Single positivity conditions for spinless fermions on two triangles that share a side

The c are fermion operators, and n = c†c. There are N particles. Enclose the lowest eigenvalue E₀ of
  H = 3n₁n₂ + 3n₁n₃ + 2n₂n₃ + 3n₂n₄ + 3n₃n₄ + (c†₁c₂ + c†₁c₃ − c†₂c₃ + c†₂c₄ + c†₃c₄ + h.c.); N = 2

Bounds are rounded outwards (lower ones down, upper ones up). Percentages come from the rounded numbers as printed.

H is unchanged by complex conjugation and the site permutations (1 4) and (2 3). Average the ground state over the group that these generate, and write ≃ between operators that then have equal means. Then H ≃ 8c†₁c₂ − 2c†₂c₃ + 12n₁n₂ + 2n₂n₃. The aim is to write this as a constant plus positive multiples of operators P with ⟨P⟩ ≥ 0. Below, |A|² is A†A. The standard conditions D, Q and G are A†A for A made of cc, c†c† and c†c, while T1 and T2 are A†A + AA† for ccc and c†cc.

With inequalities on single sites and bonds, the operators are
  P₁ = n₁n₂ (D)
  P₂ = (1 − n₁)(1 − n₂) = 1 − n₁ − n₂ + n₁n₂ (Q)
  P₃ = |n₁(1 − n₂) + c†₁c₂|² = n₁ + n₂ − 2n₁n₂ + (c†₁c₂ + h.c.) ≃ n₁ + n₂ + 2c†₁c₂ − 2n₁n₂
  P₄ = n₂n₃ (D)
  P₅ = (1 − n₂)(1 − n₃) = 1 − n₂ − n₃ + n₂n₃ ≃ 1 − 2n₂ + n₂n₃ (Q)
  P₆ = |n₂(1 − n₃) − c†₂c₃|² = n₂ + n₃ − 2n₂n₃ − (c†₂c₃ + h.c.) ≃ 2n₂ − 2c†₂c₃ − 2n₂n₃
Then H ≃ 16P₁ + 4P₂ + 4P₃ + 3P₄ + P₅ + P₆ − 5, so E₀ ≥ −5.

Allowing triangles too, the new operators are
  P₇ = Σn − 2 ≃ −2 + 2n₁ + 2n₂ (mean 0)
  P₈ = |c₁ + c₂ + c₃|² = n₁ + n₂ + n₃ + (c†₁c₂ + c†₁c₃ + c†₂c₃ + h.c.) ≃ n₁ + 2n₂ + 4c†₁c₂ + 2c†₂c₃
  P₉ = |2c†₁ − c†₂ − c†₃|² = 6 − 4n₁ − n₂ − n₃ + (2c†₁c₂ + 2c†₁c₃ − c†₂c₃ + h.c.) ≃ 6 − 4n₁ − 2n₂ + 8c†₁c₂ − 2c†₂c₃
  P₁₀ = n₁n₂n₃ + (1 − n₁)(1 − n₂)(1 − n₃) = 1 − n₁ − n₂ − n₃ + n₁n₂ + n₁n₃ + n₂n₃ ≃ 1 − n₁ − 2n₂ + 2n₁n₂ + n₂n₃ (T1)
Then 3H ≃ 6P₆ + 9P₇ + 4P₈ + P₉ + 18P₁₀ − 6, so E₀ ≥ −2.

Allowing sums of pairs on triangles too, the new operators are
  P₁₁ = |c₂c₁ + 2c₃c₁ + c₃c₂|² = n₁n₂ + 4n₁n₃ + n₂n₃ + (2n₁c†₂c₃ − n₂c†₁c₃ + 2n₃c†₁c₂ + h.c.) ≃ 5n₁n₂ + n₂n₃ + 4n₁c†₂c₃ + 2n₂c†₁c₃ (D)
  P₁₂ = |c†₁c†₂ − 2c†₁c†₃ + c†₂c†₃|² = 6 − 5n₁ − 2n₂ − 5n₃ + n₁n₂ + 4n₁n₃ + n₂n₃ + (2c†₁c₂ + c†₁c₃ + 2c†₂c₃ − 2n₁c†₂c₃ − n₂c†₁c₃ − 2n₃c†₁c₂ + h.c.) ≃ 6 − 5n₁ − 7n₂ + 6c†₁c₂ + 4c†₂c₃ + 5n₁n₂ + n₂n₃ − 4n₁c†₂c₃ − 6n₂c†₁c₃ (Q)
  P₁₃ = |c₂c₁ − 2c₃c₁ − 2c₃c₂|² = n₁n₂ + 4n₁n₃ + 4n₂n₃ − (2n₁c†₂c₃ − 2n₂c†₁c₃ − 4n₃c†₁c₂ + h.c.) ≃ 5n₁n₂ + 4n₂n₃ − 4n₁c†₂c₃ + 12n₂c†₁c₃ (D)
  P₁₄ = |2c†₁c†₂ − 2c†₁c†₃ + c†₂c†₃|² = 9 − 8n₁ − 5n₂ − 5n₃ + 4n₁n₂ + 4n₁n₃ + n₂n₃ + (2c†₁c₂ + 2c†₁c₃ + 4c†₂c₃ − 4n₁c†₂c₃ − 2n₂c†₁c₃ − 2n₃c†₁c₂ + h.c.) ≃ 9 − 8n₁ − 10n₂ + 8c†₁c₂ + 8c†₂c₃ + 8n₁n₂ + n₂n₃ − 8n₁c†₂c₃ − 8n₂c†₁c₃ (Q)
Then 67H ≃ 86P₆ + 269P₇ + 45P₉ + 206P₁₀ + 40P₁₁ + 24P₁₂ + 8P₁₃ + 4P₁₄ − 118, so E₀ ≥ −118/67 ≥ −1.7612.

For an upper bound, take the state (unnormalized; a ket lists its sites' occupations, and its own creation operators stand in the order of those sites):
  |1100⟩ + |1010⟩ − 3|1001⟩ + |0101⟩ + |0011⟩ on sites 1, 2, 3 and 4, with ⟨c†₁c₂⟩ = ⟨c†₁c₃⟩ = ⟨c†₂c₄⟩ = ⟨c†₃c₄⟩ = −3/13, ⟨c†₂c₃⟩ = 2/13, ⟨n₁n₂⟩ = ⟨n₁n₃⟩ = ⟨n₂n₄⟩ = ⟨n₃n₄⟩ = 1/13, ⟨n₂n₃⟩ = 0
This gives 8·(−3/13) − 2·(2/13) = −28/13 from the hopping and 12·(1/13) = 12/13 from the interaction. So ⟨H⟩ = −16/13 ≤ −1.2307.

Hence −1.7612 ≤ E₀ ≤ −1.2307, a gap of 25% of the energy that the trial state gains by hopping (2.154). Numerically (uncertified) E₀ ≈ −1.2361, so the lower bound has 99% of the slack.